Free energy of the five-state Potts antiferromagnet on the bilayer kagome lattice

The infinite bilayer kagome lattice has sites A to F in each cell (x,y). The bonds are A–B, A–C, A–C(−1,0), A–E, A–E(0,−1), B–D, B–D(−1,0), B–F, B–F(0,−1), C–D, C–E, C–E(1,−1), D–F, D–F(1,−1), E–F and their translates, where a bare letter means cell 0. Each site has one of the colours a, b, c, d, e, and δᵢⱼ is 1 for equal colours and 0 otherwise. The Boltzmann weight has a factor (2/5)^δᵢⱼ for each bond. Z sums these weights on a box of N sites with free boundaries. Bound p = lim (ln Z)/N, which is −βf per site.

Bounds are rounded outwards (lower ones down, upper ones up). Gaps and percentages come from the printed numbers.

The best product state found is uniform. By Gibbs–Bogoliubov, p is at least any state's entropy plus its mean log weight, here ln 5 + (1/2) ln(2/5), so p ≥ 1.1512.

Order the sites by y, then x, then letter, and write the weight as a product of one factor W per site, which depends on that site and on a few earlier ones, its shield. Summing over the last site turns its W into a number R(shield), and so on backwards, so each site multiplies Z by between min R and max R. Moving a positive factor from some sites in one W to their translates in another leaves p unchanged, and can make R more even. Each site is numbered 0, and its shield 1, 2, … is the first k of its list, but always includes those before the semicolon, with which it interacts.
A: C(−1,0), E(0,−1); E(1,−1), D(−1,0), F(0,−1), F(1,−1), E(−1,0)
B: A, D(−1,0), F(0,−1); F(1,−1), E(1,−1), F(−1,0), F(2,−1)
C: A, E(1,−1); B, F(1,−1), E(2,−1), F(2,−1), E(−1,0)
D: C, B, F(1,−1); F(2,−1), A, E(1,−1), E(2,−1)
E: C, A; D, B, E(−1,0), F(−1,0), E(2,−1)
F: E, D, B; F(−1,0), E(−1,0), F(2,−1), F(−2,0)
Shield states are listed up to permuting the colours.

With nothing moved, only the sites that interact with site 0 matter.
A: W = (2/5)^(δ₀₁ + δ₀₂), so R(aa) = 4/25 + 4 = 104/25, R(ab) = 2×2/5 + 3 = 19/5.
B: W = (2/5)^(δ₀₁ + δ₀₂ + δ₀₃), so R(aaa) = 8/125 + 4 = 508/125, R(aab) = R(aba) = R(abb) = 4/25 + 2/5 + 3 = 89/25, R(abc) = 3×2/5 + 2 = 16/5.
C: W = (2/5)^(δ₀₁ + δ₀₂), so R(aa) = 4/25 + 4 = 104/25, R(ab) = 2×2/5 + 3 = 19/5.
D: W = (2/5)^(δ₀₁ + δ₀₂ + δ₀₃), so R(aaa) = 8/125 + 4 = 508/125, R(aab) = R(aba) = R(abb) = 4/25 + 2/5 + 3 = 89/25, R(abc) = 3×2/5 + 2 = 16/5.
E: W = (2/5)^(δ₀₁ + δ₀₂), so R(aa) = 4/25 + 4 = 104/25, R(ab) = 2×2/5 + 3 = 19/5.
F: W = (2/5)^(δ₀₁ + δ₀₂ + δ₀₃), so R(aaa) = 8/125 + 4 = 508/125, R(aab) = R(aba) = R(abb) = 4/25 + 2/5 + 3 = 89/25, R(abc) = 3×2/5 + 2 = 16/5.
Hence 19/5 × 16/5 × 19/5 × 16/5 × 19/5 × 16/5 ≤ e^(6p) ≤ 104/25 × 508/125 × 104/25 × 508/125 × 104/25 × 508/125, and 1.249 ≤ p ≤ 1.414.

At k = 2, move factors from 1,2 of A to 0,2 of C; 2,3 of B to 0,3 of D; 1,2 of E to 0,1 of C and 2,3 of F to 0,2 of D.
A: W = (2/5)^(δ₀₁ + δ₀₂) · (10/11)^δ₁₂, so R(aa) = 8/55 + 4×10/11 = 208/55, R(ab) = 2×2/5 + 3 = 19/5.
B: W = (2/5)^(δ₀₁ + δ₀₂ + δ₀₃) · (7/8)^δ₂₃, so R(aaa) = 7/125 + 4×7/8 = 889/250, R(aab) = R(aba) = 4/25 + 2/5 + 3 = 89/25, R(abb) = 7/20 + 7/50 + 3×7/8 = 623/200, R(abc) = 3×2/5 + 2 = 16/5.
C: W = (2/5)^(δ₀₁ + δ₀₂) · (11/10)^(δ₀₁ + δ₀₂), so R(aa) = 121/625 + 4 = 2621/625, R(ab) = 2×11/25 + 3 = 97/25.
D: W = (2/5)^(δ₀₁ + δ₀₂ + δ₀₃) · (8/7)^(δ₀₂ + δ₀₃), so R(aaa) = 0.084 + 4 = 4.084, R(aab) = R(aba) = 0.183 + 0.457 + 3 = 3.640, R(abb) = 0.400 + 0.209 + 3 = 3.609, R(abc) = 0.400 + 2×0.457 + 2 = 3.314.
E: W = (2/5)^(δ₀₁ + δ₀₂) · (10/11)^δ₁₂, so R(aa) = 8/55 + 4×10/11 = 208/55, R(ab) = 2×2/5 + 3 = 19/5.
F: W = (2/5)^(δ₀₁ + δ₀₂ + δ₀₃) · (7/8)^δ₂₃, so R(aaa) = 7/125 + 4×7/8 = 889/250, R(aab) = R(aba) = 4/25 + 2/5 + 3 = 89/25, R(abb) = 7/20 + 7/50 + 3×7/8 = 623/200, R(abc) = 3×2/5 + 2 = 16/5.
Hence, rounding outwards, 208/55 × 623/200 × 97/25 × 3.314 × 208/55 × 623/200 ≤ e^(6p) ≤ 19/5 × 89/25 × 2621/625 × 4.084 × 19/5 × 89/25, and 1.247 ≤ p ≤ 1.342.

Next, arbitrary moved factors are optimized for each side separately, the lower one by a local search. The upper bound is then the Markov entropy decomposition, which replaces the entropy per site by that of a site given its shield. Gaps are relative to Δ = p − 1.1513, the gain over uniformly random states, which is 0.133 at the midpoint of the best bounds.
k | shield states | p ≥ | p ≤ | gap/Δ | time
2 | 21 | 1.256 | 1.342 | 65% | 0.1 s
3 | 30 | 1.261 | 1.318 | 43% | 0.1 s
4 | 90 | 1.271 | 1.298 | 20% | 0.2 s
5 | 312 | 1.2797 | 1.2867 | 5.3% | 0.3 s
6 | 1,212 | 1.2836 | 1.2853 | 1.3% | 1 s
7 | 5,130 | 1.28382 | 1.28471 | 0.67% | 12 s

The Bethe approximation, 1.2899, lies 3.9% of Δ above the best upper bound. At k = 5, the upper bound is 1.414 with nothing moved, no better with one-site factors, 1.2891 with pairs, 1.2868 with triples and 1.2867 with four-site factors, as with all factors.

The local distribution that attains the k = 7 upper bound has, uncertified, ⟨δᵢⱼ⟩ = 0.095, against 0.200 in the product state. With the weight (2/5)^(δᵢⱼ) changed to w^(δᵢⱼ), w = 8/21 gives p ≤ 1.27335 and w = 21/50 gives p ≤ 1.29655. As p is convex in ln w, with slope (5/2)⟨δᵢⱼ⟩, chords to p ≥ 1.28382 prove 0.085 ≤ ⟨δᵢⱼ⟩ ≤ 0.105, averaged over bonds. For the entropy s = p − (5/2)⟨δᵢⱼ⟩ ln(2/5) that means 1.478 ≤ s ≤ 1.526, out of ln 5 = 1.609.